Local-energy lower bounds in the M = 0⁺ sector of charges −3, −2, +5 with masses 1, 1, 3 in a plane

Particles 1, 2 and 3 have charges −3, −2, +5 and masses 1, 1, 3, and move in a continuous plane, with 1/r potentials. With ħ = 1,
H = p₁²/2 + p₂²/2 + p₃²/6 − 15/r₁ − 10/r₂ + 6/r₁₂,
where r₁ and r₂ are measured from particle 3 and p₃ = −p₁ − p₂.
The M = 0⁺ sector has angular momentum 0 and even parity under reflection. Its continuum starts at E∞ = −337.5, the 1s energy of the pair (1, 3), whose reduced mass is 0.75. Bound the bottom E₁ of its spectrum from below without knowing any higher level, with gaps relative to the binding energy B = E∞ − E₁.

Bounds and the final range are rounded outwards (lower ends down, upper ends up). Gaps come from the printed numbers.

Barta's inequality. Take φ = exp(−S), which needn't be normalizable. Writing ψ = φf gives ⟨H⟩ = ∫ |φ|² Σᵢ|∇ᵢf|²/(2mᵢ) + ⟨Hφ/φ⟩, so E₁ is at least the infimum of the local energy Hφ/φ = V + Σᵢ(ΔᵢS − |∇ᵢS|²)/(2mᵢ). The poles of the potential V cancel if S's slope in each distance is exactly that pair's reduced mass times its attraction, divided by ½ (in a plane), here 0.75 × 15/0.5, 0.75 × 10/0.5 and −0.5 × 6/0.5. That gives S₀ = 22.5r₁ + 15r₂ − 6r₁₂ and, with θᵢ the angle at particle i,
Hφ/φ = −523.5 + 135 cos θ₁ + 90 cos θ₂ − 112.5 cos θ₃.
This is least on a straight line, since a stationary triangle would need all three cosines' coefficients to share a strict sign. With particle 1, 2 or 3 in the middle it is −681, −591 or −186, so E₁ ≥ −681. Dropping the repulsion and p₃² gives −650, which is better. From above, 126 Hylleraas terms give E₁ ≤ −380.40, which sets the scale B ≈ 42.90.

Cubic corrections. Take S = S₀ + P/(ℓ² + r₁² + r₂²) with ℓ = 0.1, where the cubic P leaves those slopes unchanged wherever two particles meet. Hφ/φ is concave in P, so the best P solves a convex problem. Its terms were dropped one at a time, always the one least missed on a sample of triangles. The table admits them in the reverse order, and gives the best bound so far:
term added | E₁ ≥ | gap/B
r₁₂² | −681 | 7.0
r₂(r₁² − r₁₂²) | −592 | 4.9
r₁³ | −515 | 3.1
r₂³ | −507 | 3.0
r₁(r₂² − r₁₂²) | −506 | 2.9
r₁₂³ | −503 | 2.9
[r₁r₂(r₁ + r₂ − r₁₂) + r₁₂(r₁² + r₂²)/2] | −482 | 2.4
r₂² | −478.8 | 2.3
r₁² | −475.5 | 2.2
r₁₂(r₁² − r₂²) | −475 | 2.2
With all the terms, ℓ = 0.01 gives −543, ℓ = 0.03 gives −503, ℓ = 0.06 gives −482 and ℓ = 0.3 gives −518.

Certificates. Clearing denominators turns Hφ/φ − E into a polynomial of degree 11, and its Bernstein coefficients are checked to be nonnegative on boxes of size and shape that cover all triangles, however large. With P's coefficients rounded, which can cost a little,
P = 0.5r₁₂² − 4.8r₂(r₁² − r₁₂²) proves E₁ ≥ −594;
P = 0.49r₁₂² − 4.2r₁³ − 3.2r₂(r₁² − r₁₂²) proves E₁ ≥ −516;
P = 0.15r₁² + 0.2r₂² + 0.51r₁₂² − 7.7r₁³ − 6.5r₂³ − 3.5r₁₂³ − 3.8r₁(r₂² − r₁₂²) − 6.4r₂(r₁² − r₁₂²) + 5.9[r₁r₂(r₁ + r₂ − r₁₂) + r₁₂(r₁² + r₂²)/2] proves E₁ ≥ −476.6. On a few triangles, the local energy of S₀ compares as follows with that for the last P, whose three parts use the unrounded slopes:
r₁, r₂, r₁₂ | Hφ/φ for S₀ | S's three slopes | V | terms linear in S | quadratic term | Hφ/φ
0.03, 0.06, 0.06 | −439 | 21.6, 13.2, −0.0817 | −567 | 580 | −449 | −436
0.03, 0.06, 0.09 | −186 | 21.6, 14.0, 0.831 | −600 | 560 | −371 | −411
0.03, 0.15, 0.18 | −186 | 22.1, 8.21, 2.16 | −533.3 | 482.6 | −380.0 | −430.7
0.06, 0.03, 0.03 | −591 | 18.7, 15.1, −2.62 | −383.3 | 464.8 | −478.4 | −396.9
0.06, 0.09, 0.12 | −324 | 19.1, 11.8, 1.69 | −311 | 205 | −359 | −465
0.06, 0.3, 0.3 | −433 | 22.2, 6.91, 1.91 | −263.33 | 248.56 | −386.03 | −400.80
0.12, 0.15, 0.03 | −681 | 19.2, 11.7, −3.68 | 8 | 64 | −452 | −380
0.15, 0.06, 0.12 | −500 | 13.7, 15.7, 0.207 | −217 | 220 | −338 | −335

What holds the cubic bound down at ℓ = 0.1. The dual optimum (uncertified) is a distribution over the triangles where Hφ/φ is least. Each row merges nearby triangles and shows the heaviest:
weight | r₁, r₂, r₁₂
44% | 0.047, 0.090, 0.123
22% | 0.0286, 0.0286, ≈ 0 (flat)
11% | infinitely large, as 1.00 : 1.00 : ≈ 0 (flat)
11% | infinitely large, as ≈ 0 : 1.00 : 1.00 (flat)
6% | ≈ 0, 0.0731, 0.0731 (flat)
6% | 0.0502, 0.0002, 0.0500 (flat)
< 1% | all others

Higher degrees. Take S = S₀ + P/(ℓ² + r₁² + r₂²)ⁿ, with P of degree 2n + 1 and ℓ from a coarse scan:
n | coefficients | ℓ | E₁ ≥ | gap/B | seconds
1 | 10 | 0.1 | −475 | 2.2 | 0.5
2 | 40 | 0.06 | −397.2 | 0.39 | 4
3 | 98 | 0.04 | −384.75 | 0.10 | 30
So −384.75 ≤ E₁ ≤ −380.40. The binding energy lies between 42.90 and 47.25.